Building Bazley's bound for ¹A₁, ³B₁ and ¹B₁ in He₂H₂⁴⁺ (regular tetrahedron, R = 1.5 bohr)

Two electrons move in the continuum around fixed nuclei: He(1), He(2), H(1) and H(2) form a regular tetrahedron of edge R, where R = 1.5. In atomic units Ĥ = h₁ + h₂ + 1/r₁₂, with h = −∇²/2 − 2/r_He(1) − 2/r_He(2) − 1/r_H(1) − 1/r_H(2). Energies omit the nuclear repulsion, 1/1.5 + 4·2/1.5 + 4/1.5 ≈ 8.667. The point group is C2v, with He(1) at (0.75, 0, 0.35), He(2) at (−0.75, 0, 0.35), H(1) at (0, −0.75, −0.71) and H(2) at (0, 0.75, −0.71). In each of the sectors ¹A₁ (totally symmetric), ³B₁ (transforming like x) and ¹B₁, the levels are E₀ ≤ E₁ ≤ …, with each multiplet counted once. Which configurations carry the lower bound on E₀?

Bounds are rounded outwards (lower ones down, upper ones up). Gaps and percentages come from the printed numbers.

The states of h below −0.87 are counted by the eigenvalues above 1 of its Birman–Schwinger kernel. Expanding that in 2024 Sturmians, with a bound on the rest, shows that eigenvalue number 30 is at most 0.95, so there are only 29: 12×a₁ + 7×b₁ + 7×b₂ + 3×a₂. Gaussian orbitals |i⟩ approximate those, and 4×a₁ + 2×b₁ + b₂ + a₂ more, marked °, allow for correlation. Bounds on their residuals prove h ≥ Σ eᵢ|i⟩⟨i| − 0.87(1 − P), where P projects on all 37. These are the main ones used below, with their radius about the centre of charge, their mean inverse distance from each kind of centre (which shows where they sit) and their e:

orbital | √⟨r²⟩ | ⟨1/r_He(1)⟩ | ⟨1/r_H(1)⟩ | e
1a₁ | 0.962 | 1.33 | 0.80 | −5.133
1b₁ | 1.16 | 1.46 | 0.66 | −4.097
2a₁ | 1.34 | 0.81 | 1.02 | −3.294
1b₂ | 1.42 | 0.71 | 0.94 | −3.047
3a₁ | 2.1 | 0.61 | 0.52 | −2.220
4a₁ | 1.8 | 0.75 | 0.56 | −2.099
3b₁ | 2.6 | 0.56 | 0.40 | −1.728
7a₁ | 3.7 | 0.38 | 0.36 | −1.238
7b₁ | 4.6 | 0.32 | 0.26 | −0.995
13a₁° | 2.6 | 0.78 | 0.64 | −0.631
14a₁° | 2.5 | 1.03 | 0.58 | −0.499
9b₁° | 2.6 | 1.09 | 0.51 | −0.256

Without repulsion a configuration has its bare energy, the sum of its e. A state with an electron outside P is only known to lie above −5.133 − 0.87 = −6.003, a ceiling on every bound from these orbitals. Bazley's projection restores part of the repulsion: by Cauchy–Schwarz, 1/r₁₂ is at least the operator that is (Q r₁₂ Q)⁻¹ on a set Q of configurations and 0 elsewhere, so that replacement lowers every level. A bound is set either by an eigenvalue of the matrix inside Q or by something left outside. Q starts from the lowest configuration. Each later step adds the lowest one outside if that holds the bound down, and otherwise the one that gains most at that step. The first few give a certificate: with their bare energies D on a diagonal and a rounded matrix M ≥ Q r₁₂ Q, completing squares in D + M⁻¹ − x leaves as many negative ones as there are eigenvalues below x. That is done with the exact M⁻¹ and shown rounded, without terms under 0.0005, and rounding M and x can leave it a little below the table's row for the same configurations. The conclusions use each table's last row, and not these short certificates.

¹A₁ has 16·17/2 (a₁⊗a₁) + 9·10/2 (b₁⊗b₁) + 8·9/2 (b₂⊗b₂) + 4·5/2 (a₂⊗a₂) = 227 configurations. From above, 128 correlated Gaussians give −9.2898, which leaves 0.9762 to recover from bare (1a₁)².

added to Q | its bare energy | bound set by | E₀ ≥ | recovered
(1a₁)² | −5.133 − 5.133 = −10.266 | Q's matrix | −9.447 | 83.9%
(1b₁)² | −4.097 − 4.097 = −8.194 | Q's matrix | −9.416 | 87.1%
1a₁ 3a₁ | −5.133 − 2.220 = −7.353 | Q's matrix | −9.395 | 89.2%
(2a₁)² | −3.294 − 3.294 = −6.588 | Q's matrix | −9.388 | 89.9%
1a₁ 13a₁° | −5.133 − 0.631 = −5.764 | Q's matrix | −9.382 | 90.6%
1a₁ 7a₁ | −5.133 − 1.238 = −6.371 | Q's matrix | −9.372 | 91.6%
(1b₂)² | −3.047 − 3.047 = −6.094 | Q's matrix | −9.368 | 92.0%
all 227 |  | Q's matrix | −9.332 | 95.7%

For the first three, with x = −9.396:

rows of M | rows of M⁻¹, to four decimals | diagonal of D + M⁻¹ − x
1.221  −0.315  −0.291 | 0.8948  0.1896  0.1129 | 0.0248
−0.315  1.418  0.115 | 0.1896  0.7485  −0.0146 | 1.9505
−0.291  0.115  2.113 | 0.1129  −0.0146  0.4896 | 2.5326

The quadratic form is about 2.533(v₃ + 0.045v₁ − 0.006v₂)² + 1.950(v₂ + 0.098v₁)² + 0.0012v₁². Outside Q nothing is below 1a₁ 2a₁ at −8.427, so E₀ ≥ −9.396, against the table's −9.395.

³B₁ has 16·9 (a₁⊗b₁) + 8·4 (b₂⊗a₂) = 176 configurations. From above, 128 correlated Gaussians give −8.5608, which leaves 0.6692 to recover from bare 1a₁ 1b₁.

added to Q | its bare energy | bound set by | E₀ ≥ | recovered
1a₁ 1b₁ | −5.133 − 4.097 = −9.230 | Q's matrix | −8.625 | 90.4%
1b₁ 3a₁ | −4.097 − 2.220 = −6.317 | Q's matrix | −8.616 | 91.8%
1b₁ 4a₁ | −4.097 − 2.099 = −6.196 | Q's matrix | −8.608 | 92.9%
1b₁ 13a₁° | −4.097 − 0.631 = −4.728 | Q's matrix | −8.604 | 93.5%
1b₁ 7a₁ | −4.097 − 1.238 = −5.335 | Q's matrix | −8.597 | 94.6%
1a₁ 3b₁ | −5.133 − 1.728 = −6.861 | Q's matrix | −8.594 | 95.0%
1a₁ 9b₁° | −5.133 − 0.256 = −5.389 | Q's matrix | −8.592 | 95.3%
all 176 |  | Q's matrix | −8.575 | 97.9%

For the first three, with x = −8.609:

rows of M | rows of M⁻¹, to four decimals | diagonal of D + M⁻¹ − x
1.653  −0.263  −0.236 | 0.6259  0.0707  0.0682 | 0.0049
−0.263  2.246  0.087 | 0.0707  0.4539  −0.0110 | 2.7459
−0.236  0.087  2.077 | 0.0682  −0.0110  0.4897 | 2.9027

The quadratic form is about 2.903(v₃ + 0.023v₁ − 0.004v₂)² + 2.746(v₂ + 0.026v₁)² + 0.0015v₁². Outside Q nothing is below 1b₁ 2a₁ at −7.391, so E₀ ≥ −8.609, against the table's −8.608.

¹B₁ has 16·9 (a₁⊗b₁) + 8·4 (b₂⊗a₂) = 176 configurations. From above, 128 correlated Gaussians give −8.0381, which leaves 1.1919 to recover from bare 1a₁ 1b₁.

added to Q | its bare energy | bound set by | E₀ ≥ | recovered
1a₁ 1b₁ | −5.133 − 4.097 = −9.230 | Q's matrix | −8.253 | 82.0%
1a₁ 3b₁ | −5.133 − 1.728 = −6.861 | Q's matrix | −8.238 | 83.2%
1b₁ 4a₁ | −4.097 − 2.099 = −6.196 | Q's matrix | −8.226 | 84.2%
1b₁ 2a₁ | −4.097 − 3.294 = −7.391 | Q's matrix | −8.215 | 85.2%
1a₁ 9b₁° | −5.133 − 0.256 = −5.389 | Q's matrix | −8.204 | 86.1%
1a₁ 7b₁ | −5.133 − 0.995 = −6.128 | Q's matrix | −8.195 | 86.8%
1b₁ 14a₁° | −4.097 − 0.499 = −4.596 | Q's matrix | −8.188 | 87.4%
all 176 |  | Q's matrix | −8.118 | 93.3%

For the first three, with x = −8.228:

rows of M | rows of M⁻¹, to four decimals | diagonal of D + M⁻¹ − x
1.025  −0.227  −0.172 | 1.0102  0.0870  0.0915 | 0.0082
−0.227  2.512  0.119 | 0.0870  0.4068  −0.0187 | 1.7738
−0.172  0.119  1.785 | 0.0915  −0.0187  0.5703 | 2.6023

The quadratic form is about 2.602(v₃ + 0.035v₁ − 0.007v₂)² + 1.774(v₂ + 0.049v₁)² + 0.0007v₁². Outside Q nothing is below 1b₁ 2a₁ at −7.391, so E₀ ≥ −8.228, against the table's −8.226.

Taking out of the full Q every configuration with an orbital of one symmetry lowers the bounds by:

orbitals | ¹A₁ | ³B₁ | ¹B₁
a₁ | 0.934 (to bare (1a₁)²) | 0.655 (to bare 1a₁ 1b₁) | 1.112 (to bare 1a₁ 1b₁)
b₁ | 0.042 | 0.655 (to bare 1a₁ 1b₁) | 1.112 (to bare 1a₁ 1b₁)
b₂ | 0.009 | 0.002 | 0.012
a₂ | 0.001 | 0.002 | 0.012

The full bounds took 43 s. In the vector that attains each (uncertified), the slack comes from the projected repulsion and from replacing h by e. Those two parts reach from the unrounded bound up to that vector's own true energy, and so need not add up to the gap to the Gaussians' upper bound. That gap is also given relative to the ionization energy (the ion's ground energy, from a separate trial function, less this level's upper bound: −5.131 + 9.289 = 4.158 for ¹A₁, −5.131 + 8.560 = 3.429 for ³B₁, −5.131 + 8.038 = 2.907 for ¹B₁).

sector | leading weights | true − projected repulsion | ⟨h₁ + h₂⟩ − bare | gap
¹A₁ | (1a₁)² 0.977, (1b₁)² 0.014, 1a₁ 3a₁ 0.0041 | 0.9214 − 0.8773 = 0.0441 | 0.0052 | 0.0422 (1.0%)
³B₁ | 1a₁ 1b₁ 0.995, 1b₁ 3a₁ 0.0010, 1b₁ 4a₁ 0.00087 | 0.6516 − 0.6430 = 0.0086 | 0.0059 | 0.0142 (0.41%)
¹B₁ | 1a₁ 1b₁ 0.971, 1b₁ 2a₁ 0.0097, 1a₁ 3b₁ 0.0066 | 1.1264 − 1.0394 = 0.0870 | 0.0086 | 0.0799 (2.7%)